Closing an energy window from both sides: 10 electrons in 8 orbitals of the molecule S=CS with its S1–C bond stretched to 2.30 Å

The molecule CH₂S₂ (SMILES S=CS, with its heavy atoms numbered from the left), with its S1–C bond stretched from 1.62 to 2.30 Å. It lies in the xy plane. Bond lengths in Å: C–S3 1.73; C–H4 1.08. We keep 10 electrons in 8 localized RHF/cc-pVDZ orbitals, and freeze the other 30. Filled in the mean field: 1 = σ(S1–C), 2 = σ(C–H4), 3 = s(S1), 4 = pz(S1), 5 = p(S1). Empty: 6 = πz*(C–S3), 7 = σ*(S1–C), 8 = σ*(C–H4).

H = Σ h_pq E_pq + ½ Σ (pq|rs)(E_pq E_rs − δ_qr E_ps), where E_pq = a_p†a_q + b_p†b_q, and a and b annihilate up and down electrons. Our bounds are for this finite model, defined by these rounded integrals, with h_pq = h_qp, (pq|rs) = (qp|rs) = (rs|pq) and all others zero. Repulsion integrals under 10 were replaced by their mean field. All energies are in millihartree.
h11 = −3685, h22 = −3409, h33 = −3911, h44 = −3334, h55 = −3352, h66 = −2968, h77 = −3409, h88 = −2496, h12 = −167, h13 = −131, h15 = 2, h17 = −59, h18 = −47, h23 = 6, h27 = 77, h28 = −306, h37 = −208, h46 = 67, h58 = 12, h78 = 13
(11|11) = 575, (11|22) = 395, (11|33) = 297, (11|44) = 299, (11|55) = 290, (11|66) = 456, (11|77) = 403, (11|88) = 401, (22|22) = 715, (22|33) = 183, (22|44) = 197, (22|55) = 188, (22|66) = 460, (22|77) = 270, (22|88) = 642, (33|33) = 528, (33|44) = 454, (33|55) = 467, (33|66) = 214, (33|77) = 435, (33|88) = 183, (44|44) = 438, (44|55) = 399, (44|66) = 229, (44|77) = 384, (44|88) = 196, (55|55) = 460, (55|66) = 213, (55|77) = 388, (55|88) = 187, (66|66) = 513, (66|77) = 306, (66|88) = 444, (77|77) = 441, (77|88) = 271, (88|88) = 635
(12|12) = 16, (13|13) = 17, (14|14) = 12, (16|16) = 50, (17|17) = 100, (18|18) = 25, (26|26) = 36, (27|27) = 10, (28|28) = 152, (34|34) = 96, (35|35) = 102, (37|37) = 81, (45|45) = 24, (46|46) = 26, (47|47) = 21, (57|57) = 22, (67|67) = 14, (68|68) = 25, (78|78) = 10
(11|12) = 15, (11|13) = 22, (11|17) = −107, (11|18) = −14, (11|28) = 94, (11|37) = 63, (11|46) = 38, (11|78) = 11, (22|12) = 27, (22|17) = −100, (22|18) = 37, (22|25) = −10, (22|27) = 24, (22|28) = 11, (22|37) = 35, (22|46) = 55, (22|58) = 12, (33|17) = 86, (33|27) = −21, (33|28) = 20, (33|37) = −14, (33|46) = −60, (33|58) = −12, (44|17) = 59, (44|27) = −17, (44|28) = 22, (44|37) = 13, (44|46) = −50, (55|17) = 67, (55|27) = −18, (55|28) = 19, (55|37) = 10, (55|46) = −45, (55|58) = −11, (66|12) = 21, (66|17) = −114, (66|28) = 105, (66|37) = 39, (66|46) = 59, (66|78) = 10, (77|13) = 12, (77|17) = 21, (77|27) = −16, (77|28) = 51, (77|37) = 22, (77|46) = −20, (88|12) = 19, (88|17) = −104, (88|18) = 28, (88|27) = 21, (88|28) = −11, (88|37) = 35, (88|46) = 52, (88|58) = 13
(12|17) = −10, (12|18) = 16, (12|28) = 14, (13|37) = 35, (14|16) = 15, (14|47) = 10, (15|57) = 11, (16|26) = 24, (16|67) = −24, (16|68) = 18, (17|28) = −38, (17|46) = −39, (18|78) = −13, (26|68) = 26, (28|46) = 16, (28|78) = 12, (34|36) = −24, (34|47) = 10, (35|57) = 10

We want a narrow window on the energy E of the lowest singlet. Is the lower bound or the trial state more at fault? The variational 2-RDM (two-electron reduced density matrix) lower bound, or bootstrap, is a semidefinite program. Its unknowns are the one- and two-body moments (expectation values), and it minimizes ⟨H⟩ under conditions that the true state meets. The moments that it finds, the minimizer, need not be those of any state. They can be taken real, and averaged over spin rotations and the changes of orbitals' signs that leave H unchanged. We start with the sum rules ⟨N⟩ = 10, ⟨E_pq N⟩ = 10⟨E_pq⟩ and ⟨S²⟩ = 0, and with ⟨O†O⟩ ≥ 0 for every O that removes two electrons (the P condition), adds two (Q) or moves one (G). At each step we try further conditions, going on to larger ones, up to a limit, if none gains much. We shortlist them by their results, and from that list keep the cheapest that gains at least two thirds as much as the best. We then try some larger trial states, and take the smallest that would gain more than that condition did. As if full CI were out of reach, we allow at most 999 coefficients.

For orbital 1, say, α1 = a1†a1, β1 = b1†b1, α1′ = 1 − α1, n1 = E11, m1 = 2 − n1, S1 is its spin, and s1 projects on single occupation. A configuration lists the number of electrons in each orbital. The upper bound comes from a cheap configuration-interaction (CI) trial state, here CI in the configurations 22222000, 20222002, 12212110, 02222020, 22022020 and 11222011, at −20562.920. Its main configurations, with their weights rounded down, are 22222000 96.5%, 12212110 1.6%, 20222002 0.67%, 02222020 0.63%, 22022020 0.38%, 11222011 0.14%. We start from the minimizer's likeliest configuration, and add others, now and later, in order of their gains in perturbation theory. Numbers are computed in floating point unless they are called proved. Proved bounds are rounded outwards. Unproved energies and gains can be off by 1 in their last digit, as we round them so that they add up. Working uses the printed numbers, an expectation value given without working uses the unrounded moments, and a 0 may be a small number rounded.

Step 1. P, Q and G give −20598.336, which leaves a gap of 35.416. We show a few of the moments, rounded, in units of 10⁻⁴. We mostly pick ones that differ a lot from the trial state's, or that a test below depends on.
moment | meaning | trial state | minimizer
n6 | electrons in πz*(C–S3) | 162 | 2428
m2m4 | holes in σ(C–H4) times holes in pz(S1) | 0 | 289
m2n6 | holes in σ(C–H4) times electrons in πz*(C–S3) | 0 | 444
m2n8 | holes in σ(C–H4) times electrons in σ*(C–H4) | 284 | 459
S4·S6 | spin correlation of pz(S1) and πz*(C–S3) | −120 | −1505
E21 | an electron from σ(S1–C) to σ(C–H4) | 0 | 244
E71 | an electron from σ(S1–C) to σ*(S1–C) | 0 | 2299
Against the trial state, the minimizer changes the terms of H that move no electrons by +87.63. Among the others, it saves most on moving an electron from σ(S1–C) to σ*(S1–C) (−46.19), then two electrons from σ(S1–C) and pz(S1) to πz*(C–S3) and σ*(S1–C) (−18.32), then an electron from pz(S1) to πz*(C–S3) (−14.77).
With K = n6 + n7 + n8 electrons excited, ⟨K(K − 1)⟩/⟨K⟩ would be 1 for double excitations alone. It is 1.00 in the trial state and 1.20 in the minimizer, whose excitations come in larger bunches.

Erdahl's T1 condition is ⟨O†O + OO†⟩ ≥ 0 for any sum O of products of three annihilators. The three-body terms cancel. T2 is like T1, but for products of a creator followed by two annihilators. The negative eigenvalues of the whole T1 matrix, over spin orbitals, add up to −3118 in those units, with most weight on products of the orbitals 268 (13%), 147 (6%), 166 (6%) and 278 (6%). Those of T2 add up to −17960, led by 6†47 (3%), 6†17 (3%), 4†16 (3%) and 4†28 (3%).

To find the numbered tests, we scan thousands of simple inequalities at the minimizer, and pick a few that it breaks, favouring short ones with a large estimated gain.

(1) This tests the amplitude for moving an electron from σ(S1–C) to σ(C–H4) with the T1 operators u = a2b6a8, v = a1b6a8 and w = a2b2a6, writing (u,v) for ⟨u†v + vu†⟩.
(u,u) = ⟨α2β6α8 + α2′β6′α8′⟩ = ⟨α2′ − α2′β6 − α2′α8 + β6α8⟩ = 159 − 120 − 118 + 59 = −20, which is already impossible
(v,v) = ⟨α1β6α8 + α1′β6′α8′⟩ = ⟨α1′ − α1′β6 − α1′α8 + β6α8⟩ = 661 − 412 − 61 + 59 = 247
(w,w) = ⟨α2β2α6 + α2′β2′α6′⟩ = ⟨α6 + α2′β2′ − α2′α6 − β2′α6⟩ = 1214 + 113 − 102 − 120 = 1105
(u,v) = ⟨−a2†a1 + a2†a1β6 + a2†a1α8⟩ = −122 + 49 + 1 = −72
(u,w) = ⟨a8†b6†b2a6⟩ = −105
(v,w) = 0
For O = 11u + 3v + w, (O,O) = 121(−20) + 9(247) + 1105 + 66(−72) + 22(−105) + 6(0) = −6154, which is impossible. The trial state gives 1075.

(2) X = β4′ + α8 − α2′ takes integer values, so X(X − 1) ≥ 0.
⟨½X(X − 1)⟩ = ⟨α2′ − α2′β4′ − α2′α8 + β4′α8⟩ = 159 − 90 − 118 + 20 = −29, which is impossible. The trial state gives 0.

T2′ extends T2 by letting each of its two squares add its own single annihilators, on any of the same orbitals, to O. Braces limit O to some orbitals. Three sets in braces give the orbitals for each of O's three factors. Doublet or quartet limits O to that spin. We can ask that a few orbitals have a positive reduced density matrix, with only the electron numbers and spins that the other orbitals can complete. Its higher moments are new unknowns, shared with any other condition on those orbitals.
A condition's cost is its number of Lagrange multipliers: one for an equation or inequality, and r(r + 1)/2 for each spin block with r rows, which makes 6304 for P, Q and G. Its least eigenvalue is that of its matrix at the current minimizer, in the moments' units, with a row for each distinct product of operators. Its gain is the rise in the bound when we add it and solve again. A density matrix has a row for each allowed state. Higher moments are chosen to make the least eigenvalue as large as possible, even where kept conditions share them.
To search for good orbitals for a type of condition, we estimate the gains of many choices, solve with up to three of the most promising, and list the best. Other candidates may just take the orbitals of a numbered test. In all we solve with 11 conditions, and list 7.
condition | cost | least eigenvalue | gain
density matrix of {2,4,8} | 105 | −2.5 | 0.697
(2) for every choice of orbitals | 168 | – | 0.228
T1 on {1,2,6,8} | 220 | −70 | 2.159
quartet T1 on {1,2,4,5,6,7,8} | 630 | −42 | 0.826
doublet T2 on {1,2,6,7}†{1,7}{1,4,6,7} | 1176 | −146 | 1.304
T2′ on {1,4,7}†{1,6}{1,2,4,6} | 1201 | −150 | 1.210
quartet T2 on {1,2,4,6,7}†{1,4,7,8}{2,4,7,8} | 1275 | −91 | 3.267
We keep quartet T2 on {1,2,4,6,7}†{1,4,7,8}{2,4,7,8}, and the gap falls to 32.149.

We can also lower the upper bound. The trial state has 8 coefficients, one for each spin-adapted configuration, and we try some with more.
trial state | coefficients | fall in energy
the same CI with 02222200 and 22212100 added | 10 | 6.518
CI with no singly occupied orbital (DOCI) | 56 | −4.362
CISD (up to two electrons moved from 22222000) | 136 | 16.786
CI with at most two singly occupied orbitals | 476 | −1.921
We move to the same CI with 02222200 and 22212100 added, at −20569.438, and the gap falls to 25.631.

Step 2.
moment | meaning | trial state | minimizer
n6 | electrons in πz*(C–S3) | 595 | 2473
m2n8 | holes in σ(C–H4) times electrons in σ*(C–H4) | 271 | 407
S1·S8 | spin correlation of σ(S1–C) and σ*(C–H4) | 0 | 23
S4·S6 | spin correlation of pz(S1) and πz*(C–S3) | −380 | −1500
E71 | an electron from σ(S1–C) to σ*(S1–C) | 349 | 2377
⟨K(K − 1)⟩/⟨K⟩ is 1.10, against 0.85 in the trial state.

The negative eigenvalues of T1 add up to −1837, led by 268 (12%), 128 (8%), 166 (7%) and 466 (6%). Those of T2 add up to −11818, led by 6†17 (2%), 4†16 (2%), 7†16 (2%) and 7†46 (2%).

(3) This tests the amplitude for moving two electrons from σ(S1–C) and σ(C–H4) to πz*(C–S3) with the T1 operators u = b1a2a8, v = a2b2a8 and w = a6b6a8.
(u,u) = ⟨β1α2α8 + β1′α2′α8′⟩ = ⟨α8 + β1′α2′ − β1′α8 − α2′α8⟩ = 106 + 54 − 58 − 105 = −3, which is already impossible
(v,v) = ⟨α2β2α8 + α2′β2′α8′⟩ = ⟨α8 + α2′β2′ − α2′α8 − β2′α8⟩ = 106 + 101 − 105 − 99 = 3
(w,w) = ⟨α6β6α8 + α6′β6′α8′⟩ = ⟨1 − α6 − β6 − α8 + α6β6 + α6α8 + β6α8⟩ = 10000 − 1236 − 1236 − 106 + 144 + 48 + 51 = 7665
(u,v) = ⟨b2†b1α2′ − b2†b1α8⟩ = −7 − (−7) = 0
(u,w) = ⟨−a6†b6†b1a2⟩ = 370
(v,w) = ⟨a6†b6†b2a2⟩ = −284
For O = 15u − 9v − w, (O,O) = 225(−3) + 81(3) + 7665 − 270(0) − 30(370) + 18(−284) = −8979, which is impossible. The trial state gives 9371. Mixing in 8979/18350 ≈ 49% of the trial state would repair it, so alone it can close at most that much of the gap.

(4) The spin of σ(S1–C) can couple to σ*(C–H4) only while that holds one electron, and S1·S8 is −¾ in a singlet and ¼ in a triplet. So S1·S8 ≤ ¼ s8.
⟨¼ s8 − S1·S8⟩ = ¼(15) − 23 = −19.25, which is impossible. The trial state gives 3.2.

We solve with 11 conditions, and list 9.
condition | cost | least eigenvalue | gain
(3) alone | 1 | – | 0.736
(4) alone | 1 | – | 0.097
(3) with any coefficients | 6 | −30 | 0.832
density matrix of {1,8} | 15 | −10 | 0.107
T1 on {1,2,6,8} | 220 | −49 | 1.621
T1 on {1,2,4,6,8} | 875 | −57 | 2.150
T2 on {1,4,6,7}†{1,6}{1,4,6,7} | 1386 | −109 | 0.731
quartet T1 | 1596 | −25 | 0.340
doublet T2 on {1,4,6,7}†{1,4,6}{1,4,6,7} | 1830 | −128 | 0.818
We keep T1 on {1,2,6,8}, and the gap falls to 24.010.

trial state | coefficients | fall in energy
the same CI with 12222010 and 22202200 added | 12 | 3.681
the same CI with 12222010, 22202200, 21212110 and 20222200 added | 15 | 5.850
CISDT (up to three electrons moved from 22222000) | 466 | 13.287
CISDTQ (up to four electrons moved from 22222000) | 901 | 16.007
We move to the same CI with 12222010 and 22202200 added, at −20573.119, and the gap falls to 20.329.

Step 3.
moment | meaning | trial state | minimizer
n6 | electrons in πz*(C–S3) | 955 | 2436
m4n6 | holes in pz(S1) times electrons in πz*(C–S3) | 937 | 2501
S4·S6 | spin correlation of pz(S1) and πz*(C–S3) | −626 | −1502
S7·S8 | spin correlation of σ*(S1–C) and σ*(C–H4) | −1 | 19
E71 | an electron from σ(S1–C) to σ*(S1–C) | 1480 | 2371
Against the trial state, the minimizer changes the terms of H that move no electrons by +64.37. Among the others, it saves most on moving an electron from σ(S1–C) to σ*(S1–C) (−29.30), then an electron from pz(S1) to πz*(C–S3) (−12.07).
⟨K(K − 1)⟩/⟨K⟩ is 1.07, against 0.73 in the trial state.

The negative eigenvalues of T1 add up to −1605, led by 166 (8%), 177 (7%), 466 (6%) and 146 (6%). Those of T2 add up to −10515, led by 7†46 (3%), 4†16 (3%), 7†16 (3%) and 4†17 (3%).

(5) This tests the amplitude for moving a pair from πz*(C–S3) to σ*(S1–C) with the T2 operators u = b7†a4a6, v = b6†a4a7 and w = b7†a1a7.
(u,u) = ⟨α4α6β7′ + α4′α6′β7⟩ = ⟨α6 − α4′α6 + α4′β7 − α6β7⟩ = 1218 − 1126 + 346 − 440 = −2, which is already impossible
(v,v) = ⟨α4β6′α7 + α4′β6α7′⟩ = ⟨α7 + α4′β6 − α4′α7 − β6α7⟩ = 783 + 125 − 230 − 440 = 238
(w,w) = ⟨α1α7β7′ + α1′α7′β7⟩ = ⟨α7 − α1′α7 + α1′β7 − α7β7⟩ = 783 − 658 + 218 − 239 = 104
(u,v) = ⟨−a7†b7†b6a6⟩ = −65
(u,w) = ⟨a1†a7†a6a4⟩ = −2
(v,w) = ⟨−a4†b7†b6a1⟩ = −90
For O = 3u + v + w, (O,O) = 9(−2) + 238 + 104 + 6(−65) + 6(−2) + 2(−90) = −258, which is impossible. The trial state gives 175. So alone it can close at most 258/433 ≈ 60% of the gap.

(6) The spin of σ*(S1–C) can couple to σ*(C–H4) only while that holds one electron. So S7·S8 ≤ ¼ s8.
⟨¼ s8 − S7·S8⟩ = ¼(24) − 19 = −13, which is impossible. The trial state gives 3.9.

condition | cost | least eigenvalue | gain
(5) alone | 1 | – | 0.043
density matrix of {7,8} | 15 | −6.8 | 0.016
(6) for every choice of orbitals | 56 | – | 0.013
T2 on {6,7}†{1,4}{6,7} | 172 | −25 | 0.050
quartet T2 on {1,2,4,6,7}†{1,6,7}{4,6,7} | 465 | −88 | 1.056
T1 on {1,2,4,6,8} | 875 | −40 | 0.529
quartet T1 | 1596 | −16 | 0.129
doublet T2 on {1,4,6,7}†{1,4,6}{1,4,6,7} | 1830 | −139 | 1.126
T2 on {1,4,6,7}†{1,4,6}{1,4,6,7} | 2130 | −139 | 1.212
We keep quartet T2 on {1,2,4,6,7}†{1,6,7}{4,6,7}, and the gap falls to 19.273.

trial state | coefficients | fall in energy
the same CI with 21212110, 22112110, 20222200 and 11222200 added | 18 | 3.675
CISD (up to two electrons moved from 22222000) | 136 | 6.587
multireference CISD (up to two electrons moved from 22222000 or 12212110) | 423 | 10.387
CISDTQ (up to four electrons moved from 22222000) | 901 | 12.326
We move to the same CI with 21212110, 22112110, 20222200 and 11222200 added, at −20576.794, and the gap falls to 15.598.

Step 4.
moment | meaning | trial state | minimizer
n6 | electrons in πz*(C–S3) | 1281 | 2461
S3·S6 | spin correlation of s(S1) and πz*(C–S3) | 0 | −12
S4·S6 | spin correlation of pz(S1) and πz*(C–S3) | −857 | −1454
E31 | an electron from σ(S1–C) to s(S1) | 75 | 209
E71 | an electron from σ(S1–C) to σ*(S1–C) | 1750 | 2399
⟨K(K − 1)⟩/⟨K⟩ is 1.08, against 0.72 in the trial state.

The negative eigenvalues of T1 add up to −1351, led by 268 (9%), 166 (8%), 258 (8%) and 266 (5%). Those of T2 add up to −8256, led by 1†57 (3%), 1†17 (2%), 7†16 (2%) and 7†17 (2%).

(7) This tests the amplitude for moving an electron from σ(S1–C) to s(S1) with the T2 operators u = b3†a3a6, v = b1†a3a6 and w = b3†a1a6.
(u,u) = ⟨α3β3′α6 + α3′β3α6′⟩ = ⟨α3′ − α3′β3′ − α3′α6 + β3′α6⟩ = 45 − 29 − 24 + 16 = 8
(v,v) = ⟨β1′α3α6 + β1α3′α6′⟩ = ⟨α3′ − β1′α3′ + β1′α6 − α3′α6⟩ = 45 − 7 + 369 − 24 = 383
(w,w) = ⟨α1β3′α6 + α1′β3α6′⟩ = ⟨α1′ − α1′β3′ − α1′α6 + β3′α6⟩ = 660 − 7 − 250 + 16 = 419
(u,v) = ⟨b3†b1α3′ − b3†b1α6⟩ = 9 − 48 = −39
(u,w) = ⟨−a3†a1 + a3†a1β3′ + a3†a1α6⟩ = −105 + 9 + 46 = −50
(v,w) = ⟨−a3†b3†b1a1⟩ = −63
For O = 8u + v + w, (O,O) = 64(8) + 383 + 419 + 16(−39) + 16(−50) + 2(−63) = −236, which is impossible. The trial state gives 72.

We solve with 17 conditions, and list 9. From a long list like this one we also drop some at random, but never the best of all.
condition | cost | least eigenvalue | gain
(7) with any coefficients | 6 | −3.9 | 0.016
T2 on {1,3,6} | 423 | −4.0 | 0.026
T1 on {1,2,4,6,8} | 875 | −36 | 0.438
density matrices of {1,2,6,7} and {1,2,6,8} | 1804 | −1.5 | 2.164
T2 on {1,4,6,7}†{1,4,6}{1,4,6,7} | 2130 | −53 | 0.196
doublet T2 on {1,4,5,6,7}†{1,6,7}{1,5,6,7} | 2850 | −61 | 0.201
T2′ on {1,2,4,6,7,8}†{6,7,8}{1,6,7,8} | 5919 | −63 | 1.704
T2 on {1,4,5,6,7}†{1,6,7}{1,4,5,6,7} | 6600 | −82 | 0.425
T1 on {1,2,3,4,6,7,8} | 6958 | −85 | 1.720
We keep the density matrices of {1,2,6,7} and {1,2,6,8}, and the gap falls to 13.434.

trial state | coefficients | fall in energy
the same CI with 10212112 and 20212102 added | 21 | 1.779
CI with a fixed number of electrons in each group of orbitals (2 in {1,7}, 2 in {2,8}, 2 in {3}, 2 in {4,6}, 2 in {5}) | 37 | −3.799
CISD (up to two electrons moved from 22222000) | 136 | 2.912
multireference CISD (up to two electrons moved from 22222000, 22212100 or 12212110) | 447 | 7.942
We move to CISD (up to two electrons moved from 22222000), at −20579.706, and the gap falls to 10.522.

Step 5.
moment | meaning | trial state | minimizer
n6 | electrons in πz*(C–S3) | 1323 | 2342
m2n8 | holes in σ(C–H4) times electrons in σ*(C–H4) | 249 | 342
S4·S6 | spin correlation of pz(S1) and πz*(C–S3) | −886 | −1485
E71 | an electron from σ(S1–C) to σ*(S1–C) | 1849 | 2392
E87 | an electron from σ*(S1–C) to σ*(C–H4) | 6 | −56
Against the trial state, the minimizer changes the terms of H that move no electrons by +45.83. Among the others, it saves most on moving an electron from σ(S1–C) to σ*(S1–C) (−21.25), then an electron from pz(S1) to πz*(C–S3) (−9.72).
⟨K(K − 1)⟩/⟨K⟩ is 0.87, against 0.71 in the trial state.

The negative eigenvalues of T1 add up to −677, led by 128 (10%), 268 (8%), 466 (7%) and 258 (6%). Those of T2 add up to −3972, led by 4†46 (3%), 7†17 (2%), 4†28 (2%) and 4†17 (2%).

(8) This tests the amplitude for moving an electron from σ*(S1–C) to σ*(C–H4) with the T1 operators u = a1a2a8, v = a1a2a7 and w = a2a3a8.
(u,u) = ⟨α1α2α8 + α1′α2′α8′⟩ = ⟨α8 + α1′α2′ − α1′α8 − α2′α8⟩ = 95 + 13 − 15 − 90 = 3
(v,v) = ⟨α1α2α7 + α1′α2′α7′⟩ = ⟨α7 + α1′α2′ − α1′α7 − α2′α7⟩ = 735 + 13 − 614 − 79 = 55
(w,w) = ⟨α2α3α8 + α2′α3′α8′⟩ = ⟨α8 + α2′α3′ − α2′α8 − α3′α8⟩ = 95 + 9 − 90 − 6 = 8
(u,v) = ⟨a8†a7 − a8†a7α1′ − a8†a7α2′⟩ = −28 − (−8) − 2 = −22
(u,w) = ⟨a3†a1α2′ − a3†a1α8⟩ = −3 − 3 = −6
(v,w) = ⟨−a3†a8†a7a1⟩ = 1
For O = 4u + v + w, (O,O) = 16(3) + 55 + 8 + 8(−22) + 8(−6) + 2(1) = −111, which is impossible. The trial state gives 56. So alone it can close at most 111/167 ≈ 66% of the gap.

We solve with 10 conditions, and list 9.
condition | cost | least eigenvalue | gain
(8) alone | 1 | – | 0.038
quartet T1 | 1596 | −16 | 0.173
T1 on {1,2,4,6,7,8} | 2695 | −29 | 0.489
T1 on {1,2,3,4,6,7,8} | 6958 | −36 | 0.724
quartet T2 on {1,2,3,4,7,8}†{1,3,4,6,7,8}{2,3,4,6,7,8} | 8001 | −26 | 0.802
T2′ on {1,2,4,6,8}†{1,6,7,8}{1,4,6,7,8} | 10053 | −27 | 0.732
T2′ on {1,3,4,6,7} | 10455 | −37 | 0.717
all of T1 | 15792 | −37 | 0.984
T2 on {1,2,4,6,7,8}†{1,2,6,7}{1,2,4,6,7,8} | 22098 | −32 | 0.593
We keep T1 on {1,2,3,4,6,7,8}, and the gap falls to 9.798.

trial state | coefficients | fall in energy
the same CI with 10212112, 02202220 and 20212102 added | 140 | 2.617
the same CI with 10212112, 02202220, 20212102, 02212120, 12202210, 01212121, 00222022 and 11212111 added | 150 | 4.567
multireference CISD (up to two electrons moved from 22222000 or 22212100) | 262 | 2.800
multireference CISD (up to two electrons moved from 22222000, 22212100 or 12212110) | 447 | 5.030
We move to the same CI with 10212112, 02202220 and 20212102 added, at −20582.323, and the gap falls to 7.181.

Step 6.
moment | meaning | trial state | minimizer
m4 | holes in pz(S1) | 1656 | 2176
n6 | electrons in πz*(C–S3) | 1690 | 2284
S4·S6 | spin correlation of pz(S1) and πz*(C–S3) | −1134 | −1459
E64 | an electron from pz(S1) to πz*(C–S3) | 3829 | 4016
E71 | an electron from σ(S1–C) to σ*(S1–C) | 2147 | 2366

The negative eigenvalues of T1 add up to −265, led by 258 (18%), 578 (8%), 466 (7%) and 577 (6%). Those of T2 add up to −2375, led by 1†57 (2%), 7†17 (2%), 4†46 (2%) and 3†36 (2%).

condition | cost | least eigenvalue | gain
quartet T1 | 1596 | −7.7 | 0.027
all of T1 | 15792 | −19 | 0.260
T2 on {1,3,4,6,7,8}†{1,2,4,6,7}{1,2,3,4,6,7} | 26250 | −22 | 0.639
T2′ on {1,2,3,4,6,7}†{1,3,4,6,7,8}{1,3,4,6,7,8} | 30660 | −50 | 1.508
We keep T2′ on {1,2,3,4,6,7}†{1,3,4,6,7,8}{1,3,4,6,7,8}, and the gap falls to 5.673.

trial state | coefficients | fall in energy
the same CI with 02212120, 01212121 and 12202210 added | 144 | 1.627
the same CI with 02212120, 01212121, 12202210, 00222022, 11212111, 20212111, 10222012 and 22102210 added | 154 | 2.359
multireference CISD (up to two electrons moved from 22222000 or 22212100) | 262 | 0.183
CISDTQ (up to four electrons moved from 22222000) | 901 | 3.122
We move to the same CI with 02212120, 01212121 and 12202210 added, at −20583.950, and the gap falls to 4.046.

We stop here, at our limit of six steps.

These six additions cost 41382. Leaving out each addition in turn would lose 0.011, 0.000, 0.000, 0.294, 0.380 and 1.508. So quartet T2 on {1,2,4,6,7}†{1,6,7}{4,6,7}, for one, could now be dropped. For comparison, with the last trial state, P, Q and G would leave 6.418 with all of T1 at a cost of 15792, or 2.643 with all of T2′ at a cost of 164856.

For the conditions that we kept, the Lagrange multipliers write H as a constant plus terms with nonnegative expectation values (a sum-of-squares certificate, too long to print). Rounding them and the trial state, checking in exact arithmetic and rounding the result outwards proves −20587.997 ≤ E ≤ −20583.949.
Evaluating the certificate in the trial state shows where the remaining gap is, rounded so as to add up: 0.153 in P, 0.374 in Q, 1.713 in G, 0.017 in quartet T2 on {1,2,4,6,7}†{1,4,7,8}{2,4,7,8}, 0.330 in the density matrices of {1,2,6,7} and {1,2,6,8}, 0.311 in T1 on {1,2,3,4,6,7,8} and 1.148 in T2′ on {1,2,3,4,6,7}†{1,3,4,6,7,8}{1,3,4,6,7,8}. The other conditions have under 0.001 each. Full CI, which is affordable here, gives −20585.532, so 1.582 of the gap is the trial state's own error.